Saturation field of competing exchange on the honeycomb lattice with third-neighbour bonds, J = (−1, 0.8)

Spins 1/2 sit on the infinite honeycomb lattice with third-neighbour bonds. Its 2D cell has two sites (A1, A2), and A2(−1,0) is A2 shifted by (−1,0) cells. Each cell's six bonds form two symmetry classes:
class 1, J₁ = −1: A1–A2, A1–A2(−1,0), A1–A2(0,−1) (first neighbours, making a connected net)
class 2, J₂ = 0.8: A1–A2(1,−1), A1–A2(−1,1), A1–A2(−1,−1) (third neighbours, making separate nets)
H = Σ J Sᵢ·Sⱼ − h Σ Sᶻᵢ counts each bond once, with ħ = 1. Bound h*, the least h at which the fully polarized state is a ground state.

Bounds are rounded outwards (lower ones down, upper ones up). Gaps and percentages come from the printed bounds.

Let p₁, p₂ average the singlet projector Π = 1/4 − S·S by class, and n average ν = 1/2 − Sᶻ. A cell's energy exceeds the polarized state's by 3p₁ − 2.4 p₂ + 2hn. Since 0 ≤ Πᵢⱼ ≤ νᵢ + νⱼ, and the antiferromagnetic couplings sum to 2.4 at A1, h* ≤ 2.4.

Give a magnon, or one flipped spin, the amplitudes u = 1, 1 on A1, A2, changing sign with each step along the second axis. A bond's Π is then (Δu)²/2, and by class Σ(Δu)² is 4 and 3 × 2² = 12. So h* ≥ (−4 + 0.8 × 12)/(2 × 2) = 7/5 = 1.4.

Each of these optimized states lies below the polarized one for h under its entry, by interval arithmetic.
state | h* ≥
two magnons over 3000 nearby relative positions, with Bloch phases (0°, 0°) per cell | 1.407
four unentangled spins, repeated by (1,0) (1,−2), with n = 0.06 | 1.311
two 10-site clusters, repeated by (5,−5) (1,1), with n = 0.11 | 1.316
two 10-site clusters joined by five 4-site gates, repeated by (5,−5) (1,1), with n = 0.16 | 1.337
A search for compact bound states of three or four magnons found none that beats one magnon.

Spread the coefficients of 3p₁ − 2.4 p₂ + 2hn over a cluster to make an operator W, perhaps with added terms whose weights cancel over equivalent places. If W ≥ 0, then summing its symmetry copies shows that no state lies below the polarized one, so h* ≤ h. Here are six of 49 clusters tried with tuned weights, each the best trade-off of bound and simplicity in its size range, except V, picked as a weaker contrast:
I, a square with one of its 14 neighbours: A1, A2, A1(1,−1), A2(1,−1), A1(1,0)
II, a hexagon with one of its 19 neighbours: A1, A2(−1,0), A1(0,1), A2(0,1), A1(1,0), A2(1,−1), A2
III, a hexagon with three of its 17 neighbours: A1, A2(−1,0), A1(0,1), A2(1,0), A1(1,0), A2(0,−1), A2, A2(0,1), A1(1,1)
IV, a square with eight of its 14 neighbours: A1, A2, A1(1,0), A2(0,−1), A1(1,−1), A2(1,−1), A1(0,1), A2(−1,0), A1(−1,1), A2(−1,1), A1(0,−1), A2(1,0)
V, a class-2 hexagon with six of its 24 neighbours: A1, A2(1,−1), A1(2,0), A2(1,1), A1(0,2), A2(−1,1), A2, A1(1,0), A1(0,1), A2(1,0), A2(0,1), A1(1,1)
VI, a square with ten of its 14 neighbours: A1, A2, A1(1,0), A2(0,−1), A1(1,−1), A2(1,−1), A1(0,1), A2(−1,0), A1(−1,1), A2(−1,1), A1(0,−1), A2(1,0), A1(1,1), A2(−1,−1)
The table has the best h at which a search by Newton's method certified each, to 0.001, with the number of free weights in brackets.
cluster | sites | equal weights | tuned weights | added pair terms | added three-site terms | gap relative to 1.407 | seconds
I | 5 | 2.576 | 1.902 (3) | 1.868 (9) | 1.851 (22) | 32% | 0.9
II | 7 | 2.123 | 1.816 (3) | 1.803 (7) | 1.790 (20) | 27% | 2
III | 9 | 2.407 | 1.727 (11) | 1.684 (39) | not run | 20% | 3
IV | 12 | 2.165 | 1.651 (16) | 1.606 (72) | not run | 14% | 22
V | 12 | 2.570 | 1.676 (3) | 1.617 (9) | not run | 15% | 8
VI | 14 | 2.320 | 1.625 (19) | not run | not run | 15% | 16

At h = 1.68, number the sites of V from 1 to 12 and share out these weights evenly:
Π, class 1, total 3: 1.49 over 1–7, 2–8, 3–10, 4–12, 5–11, 6–9; 1.51 over 7–8, 7–9, 8–10, 9–11, 10–12, 11–12
Π, class 2, total −2.4: −1.12 over 1–2, 1–6, 2–3, 3–4, 4–5, 5–6; −1.28 over 7–12, 8–11, 9–10
ν, total 3.36: 1.69 over 1, 2, 3, 4, 5, 6; 1.67 over 7, 8, 9, 10, 11, 12
With 1 to 6 flipped spins, W's lowest levels are 0.00030, 0.014, 0.018, 0.0039, 0.020, 0.17, and no other sector of flipped spins goes below the least of them. Interval Cholesky factorization proves W ≥ 0.00030 outside the polarized state, where it vanishes, so h* ≤ 1.68. The table's 1.676 comes from a separate certificate at that h, with the weights tuned to seven decimals.

The best upper bound is the table's entry for IV with added pair terms, whose certificate isn't printed. So 1.407 ≤ h* ≤ 1.606. Cluster IV closes 80% of the distance from 2.4 to 1.407.